Be³⁺ beside a point charge of −3 at a separation of 0.5: finding a lower bound with a short, complete proof

An electron moves around two fixed point charges on the z axis: A, of charge 4, at z = −0.25, and B, of charge −3, at z = 0.25. Its distances are a from A and b from B. E is the ground-state energy. In atomic units, without the constant Coulomb energy between A and B,
  H = −∇²/2 + V, with V = 3/b − 4/a.
A large variational calculation gives a computed E, which guides the searches but is not used in the proofs. The task is to prove a lower bound without a basis set, and to find an upper bound.

The configurations are |a − b| ≤ 0.5 ≤ a + b. Let c = (a² + b² − 0.25)/(2ab), the cosine of the angle between the directions to A and B. The lowest state is unique and has no nodes, so it is a function of a and b. With Δ = ∇²,
  |∇a|² = 1, |∇b|² = 1, ∇a·∇b = c, Δa = 2/a, Δb = 2/b.

The local energy of φ = exp(−S) is
  W = Hφ/φ = V + ΔS/2 − |∇S|²/2.
For any state ψ of this form, integration by parts gives ⟨ψ|H − W|ψ⟩ = ∫|∇ψ − ψ∇φ/φ|²/2 ≥ 0, so E ≥ inf W (Barta's inequality). Here S must be finite inside the region. It may have cusps, but no kink across a surface, which would add a delta function to W. To be checked by hand, the proof must be short, so allow at most 20 terms in the numerator of W minus a constant, as one fraction in a and b. Limits are for ε → 0⁺. Proved bounds are rounded outwards, the window comes from the printed bounds, and its percentage is rounded up.

A beam search adds simple terms to S one at a time, within that limit, with constants sized from the variational calculation. At each step it keeps up to three forms of S, judged by their gap to the computed E and the length of the numerator, and in all it tries about 45. The steps below retrace the winning form, and show in hindsight that all but the last fall short of the final bound. Each new term is compared with others that are picked afterwards, from those that do clearly worse, or from the best few of those that are too long for the search.

Start with S = αa + βb, for which
  W = (α − 4)/a + (β + 3)/b − α²/2 − β²/2 − αβc.
A search over simple configurations finds a few that bound inf W from above.
  At a = ε, b = 0.5 + ε (at A), εW tends to C₁ = α − 4, which must not be negative.
  At a = 0.125, b = 0.375 (between A and B, on the side of A), W is W₁ = −α²/2 + αβ − β²/2 + 8α + 8β/3 − 24.
  At a = 1/ε, b = 1/ε + 0.5 (far away, on the axis, on the side of A), W tends to W₂ = −α²/2 − αβ − β²/2.
So inf W ≤ W₁/3 + 2W₂/3 + 4C₁/3 = −α²/2 − αβ/3 − β²/2 + 4α + 8β/9 − 40/3 = −47/9 − (3α + β − 12)²/18 − (2β + 1)²/9. Whatever the coefficients, that is at most −5.2.

Some candidates for a term γf, with all the coefficients optimized (computed):
  f | terms in the numerator | best γ | inf W
  ln(0.5 + a + b) | 10 | 0.54 | −3.28
  1/(a + b) | 24 | −0.16 | −3.97
  a²/(1 + a) | 18 | −1.2 | −3.67
The winning form has f = ln(0.5 + a + b), for which Δf = 1/(ab), so that S = αa + βb + γ ln(0.5 + a + b).
The optimum has α ≈ 3.58, β ≈ −1.02 and γ ≈ 0.541. To leave room to round the coefficients, aim for E ≥ −3.3.

Round the coefficients to fractions one at a time, optimizing the rest again. Repeat with larger denominators, and keep the shortest proof found. With S = 89a/25 − b + 27 ln(0.5 + a + b)/50,
  ∂S/∂a = 89/25 + 27/(50(0.5 + a + b)) = 2(58 + 89a + 89b)/(25(1 + 2a + 2b))
  ∂S/∂b = 27/(50(0.5 + a + b)) − 1 = −2(−1 + 25a + 25b)/(25(1 + 2a + 2b))
  ΔS = (27 − 100a + 356b)/(50ab)
Multiply W + 3.3 by D = 2500ab(1 + 2a + 2b)², which is positive, one part at a time:
  D(V + 3.3) = 7500a − 10000b + 30000a² − 1750ab − 40000b² + 30000a³ + 53000a²b − 17000ab² − 40000b³ + 33000a³b + 66000a²b² + 33000ab³
  DΔS/2 = 675 + 200a + 11600b − 7300a² + 31000ab + 38300b² − 10000a³ + 15600a²b + 61200ab² + 35600b³
  D|∇S|²/2 = 8ab(58 + 89a + 89b)² − 2(58 + 89a + 89b)(−1 + 25a + 25b)(−1 + 4a² + 4b²) + 8ab(−1 + 25a + 25b)²
    = −116 + 2722a + 2722b + 4914a² + 35820ab + 4914b² − 10888a³ + 71304a²b + 71304ab² − 10888b³ − 17800a⁴ + 32768a³b + 101136a²b² + 32768ab³ − 17800b⁴
  N = D(W + 3.3) = 791 + 4978a − 1122b + 17786a² − 6570ab − 6614b² + 30888a³ − 2704a²b − 27104ab² + 6488b³ + 17800a⁴ + 232a³b − 35136a²b² + 232ab³ + 17800b⁴
Put a = v/2 + w and b = 1/2 − v/2 + w, with 0 ≤ v ≤ 1 and w ≥ 0. Then
  N = 500 − 5542v + 976w + 17742v² − 22168vw + 3968w² + 70968v²w − 22168vw² + 8496w³ + 70968v²w² + 928w⁴
Rounding each coefficient down gives N ≥ 2Q, where
  Q = 250 − 2775v + 488w + 8850v² − 11100vw + 1980w² + 35450v²w − 11100vw² + 4245w³ + 35450v²w² + 464w⁴
    Its terms come closest to cancelling near v = 0.16, w = 0.11, so try simple squares, including some that are small there, and choose among them by linear programming:
    = 25w(1 − 6v)²(37 + 28w) + 1350w(w − v)² + 122(3 − 19v)²/5 + 10(1 − 8w)²(3 + 4w) + 2/5 + 33v/5 + 3w + 208v²/5 + 800v²w + 335w³ + 10250v²w² + 464w⁴
In the final forms, every term is a product of squares and of factors that are nonnegative in the allowed ranges, so W ≥ −3.3 everywhere, and E ≥ −3.3.

For an upper bound, try ψ = P exp(−S), with S = α(a + b) and P a polynomial. With the parameters optimized (computed), a constant polynomial gives −0.475. Add up to three more terms, one at a time, for as long as each closes at least 5% of the gap to the computed E and leaves the working short.
For the first of them, 13 candidates are tried. The best, and a few of those that do clearly worse, would give:
  b³: −2.449
  a²: −0.490
  (a + b)²: −0.475
  a⁴: −0.475
  b: −1.562
Keep b³.
The other 12 are tried for the next term, and are listed in the same way:
  (a + b)²: −2.545
  b⁴: −2.469
  a: −2.668
  a³: −2.562
  (a − b)⁴: −2.470
Keep a.
The other 11 are tried for the next term, and are listed in the same way:
  (a + b)²: −2.671
  a²: −2.671
  (a − b)³: −2.676
  b: −2.701
Keep b.

Take S = 3(a + b) and P = 3 + 28b³ − 5a + 3b. By the variational principle E ≤ ⟨WP² + |∇P|²/2⟩/⟨P²⟩, where ⟨X⟩ is the mean of X with weight exp(−2S). Here
  W = V + ΔS/2 − |∇S|²/2 = −1/a + 6/b − 9 − 9c
  P² = 9 − 30a + 18b + 25a² − 30ab + 9b² + 168b³ − 280ab³ + 168b⁴ + 784b⁶
  |∇P|²/2 = 17 − 15c + 252b² − 420b²c + 3528b⁴
Put a = 0.25(λ + μ) and b = 0.25(λ − μ). The volume element is proportional to λ² − μ², with μ from −1 to 1 and λ from 1 to ∞. Every integrand is then a polynomial times exp(−kλ), and the integrals Aₙ of λⁿ exp(−kλ) obey Aₙ = A₀ + nAₙ₋₁/k.
With the exact means, ⟨P²⟩ ≈ 47.428 and ⟨WP² + |∇P|²/2⟩ ≈ −127.82, which proves E ≤ −2.695.

Together, −3.3 ≤ E ≤ −2.695, a window of 0.605. The continuum starts at 0, so the state is bound, and the window is at most 23% of its binding energy.